Squares of differential operators for a quartic dispersion

(a) On the line, with p = −i d/dx, let H = p⁴ + 3px²p + 3x⁴ + 3x². Enclose E₀, the infimum of ⟨H⟩.
(b) As in (a), with H = p⁴ + 4px²p + 3x⁴ + 3x².
(c) As in (a), with H = p⁴ + 6px²p + 3x⁴ + 3x².

Bounds are rounded outwards (lower ones down, upper ones up). Gaps and percentages come from the rounded numbers as printed.

(a) H is real, so take ψ real. Products are reduced by parts: ∫fψψ′ = −½∫f′ψ², ∫fψ′ψ″ = −½∫f′ψ′² and ∫fψψ″ = ∫(½f″ψ² − fψ′²).

The squares
  ‖ψ″ − (3/2)x²ψ + (5/4)ψ‖² = ⟨p⁴ + 3px²p − (5/2)p² + (9/4)x⁴ − (15/4)x² − 23/16⟩
  (3/4)‖x²ψ − (1/2)ψ‖² = ⟨(3/4)x⁴ − (3/4)x² + 3/16⟩
  (5/2)‖ψ′ + (17/10)xψ‖² = ⟨(5/2)p² + (289/40)x² − 17/4⟩
  (11/40)‖xψ‖² = ⟨(11/40)x²⟩
add up to ⟨H − 11/2⟩, so E₀ ≥ 11/2 = 5.5.

Mixing xψ′ into the squares does better:
  ‖ψ″ + (173/100)x²ψ + (127/50)xψ′ + (141/100)ψ‖² = ⟨p⁴ + (7479/2500)px²p − (134/25)p² + (29929/10000)x⁴ − (1038/125)x² + 18667/10000⟩
  (71/10000)‖x²ψ + (58/71)xψ′ − (93/71)ψ‖² = ⟨(841/177500)px²p + (71/10000)x⁴ − (9/250)x² + 14043/710000⟩
  (13/3550)‖xψ′ + (22/13)ψ‖² = ⟨(13/3550)px²p + 99/23075⟩
  (134/25)‖ψ′ + (779/536)xψ‖² = ⟨(134/25)p² + (606841/53600)x² − 779/100⟩
  (983/53600)‖xψ‖² = ⟨(983/53600)x²⟩
These add up to ⟨H − 7669/1300⟩, so E₀ ≥ 7669/1300 > 5.899.

The state e^(−3x²/4) has ⟨p⁴⟩ = 27/16, ⟨px²p⟩ = 3/4, ⟨x⁴⟩ = 1/3 and ⟨x²⟩ = 1/3, so E₀ ≤ 27/16 + 9/4 + 1 + 1 = 95/16 < 5.938.

So 5.899 ≤ E₀ ≤ 5.938, a gap of 0.88% of the height above the least value of H's Weyl symbol (4.43). Numerically (uncertified) E₀ ≈ 5.9285. On the same scale the lower bounds 5.500 and 5.899 miss it by 9.7% and 0.67%, and the upper by 0.21%.

(b) The squares
  ‖ψ″ − (17/10)x²ψ + (27/20)ψ‖² = ⟨p⁴ + (17/5)px²p − (27/10)p² + (289/100)x⁴ − (459/100)x² − 631/400⟩
  (11/100)‖x²ψ − (1/2)ψ‖² = ⟨(11/100)x⁴ − (11/100)x² + 11/400⟩
  (3/5)‖xψ′‖² = ⟨(3/5)px²p⟩
  (27/10)‖ψ′ + (91/54)xψ‖² = ⟨(27/10)p² + (8281/1080)x² − 91/20⟩
  (7/216)‖xψ‖² = ⟨(7/216)x²⟩
add up to ⟨H − 61/10⟩, so E₀ ≥ 61/10 = 6.1.

Mixing xψ′ into the squares does better:
  ‖ψ″ + (8/5)x²ψ + (13/5)xψ′ + (8/5)ψ‖² = ⟨p⁴ + (89/25)px²p − (29/5)p² + (64/25)x⁴ − (184/25)x² + 8/5⟩
  (11/25)‖x²ψ + xψ′ + (1/11)ψ‖² = ⟨(11/25)px²p + (11/25)x⁴ − (31/25)x² − 2/55⟩
  (29/5)‖ψ′ + (41/29)xψ‖² = ⟨(29/5)p² + (1681/145)x² − 41/5⟩
  (1/145)‖xψ‖² = ⟨(1/145)x²⟩
These add up to ⟨H − 73/11⟩, so E₀ ≥ 73/11 > 6.636.

The state e^(−3x²/4) has ⟨p⁴⟩ = 27/16, ⟨px²p⟩ = 3/4, ⟨x⁴⟩ = 1/3 and ⟨x²⟩ = 1/3, so E₀ ≤ 27/16 + 3 + 1 + 1 = 107/16 < 6.688.

So 6.636 ≤ E₀ ≤ 6.688, a gap of 1.1% of the height above the least value of H's Weyl symbol (4.68). Numerically (uncertified) E₀ ≈ 6.6793. On the same scale the lower bounds 6.100 and 6.636 miss it by 12% and 0.93%, and the upper by 0.19%.

(c) The squares
  ‖ψ″ − (27/16)x²ψ + (11/8)ψ‖² = ⟨p⁴ + (27/8)px²p − (11/4)p² + (729/256)x⁴ − (297/64)x² − 95/64⟩
  (39/256)‖x²ψ + (2/39)ψ‖² = ⟨(39/256)x⁴ + (1/64)x² + 1/2496⟩
  (21/8)‖xψ′‖² = ⟨(21/8)px²p⟩
  (11/4)‖ψ′ + (73/44)xψ‖² = ⟨(11/4)p² + (5329/704)x² − 73/16⟩
  (39/704)‖xψ‖² = ⟨(39/704)x²⟩
add up to ⟨H − 3773/624⟩, so E₀ ≥ 3773/624 > 6.04.

The state e^(−3x²/4) has ⟨p⁴⟩ = 27/16, ⟨px²p⟩ = 3/4, ⟨x⁴⟩ = 1/3 and ⟨x²⟩ = 1/3, so E₀ ≤ 27/16 + 9/2 + 1 + 1 = 131/16 < 8.19.

So 6.04 ≤ E₀ ≤ 8.19, a gap of 42% of the height above the least value of H's Weyl symbol (5.13). Numerically (uncertified) E₀ ≈ 8.128. On the same scale the lower bound misses it by 41%, and the upper by 1.2%.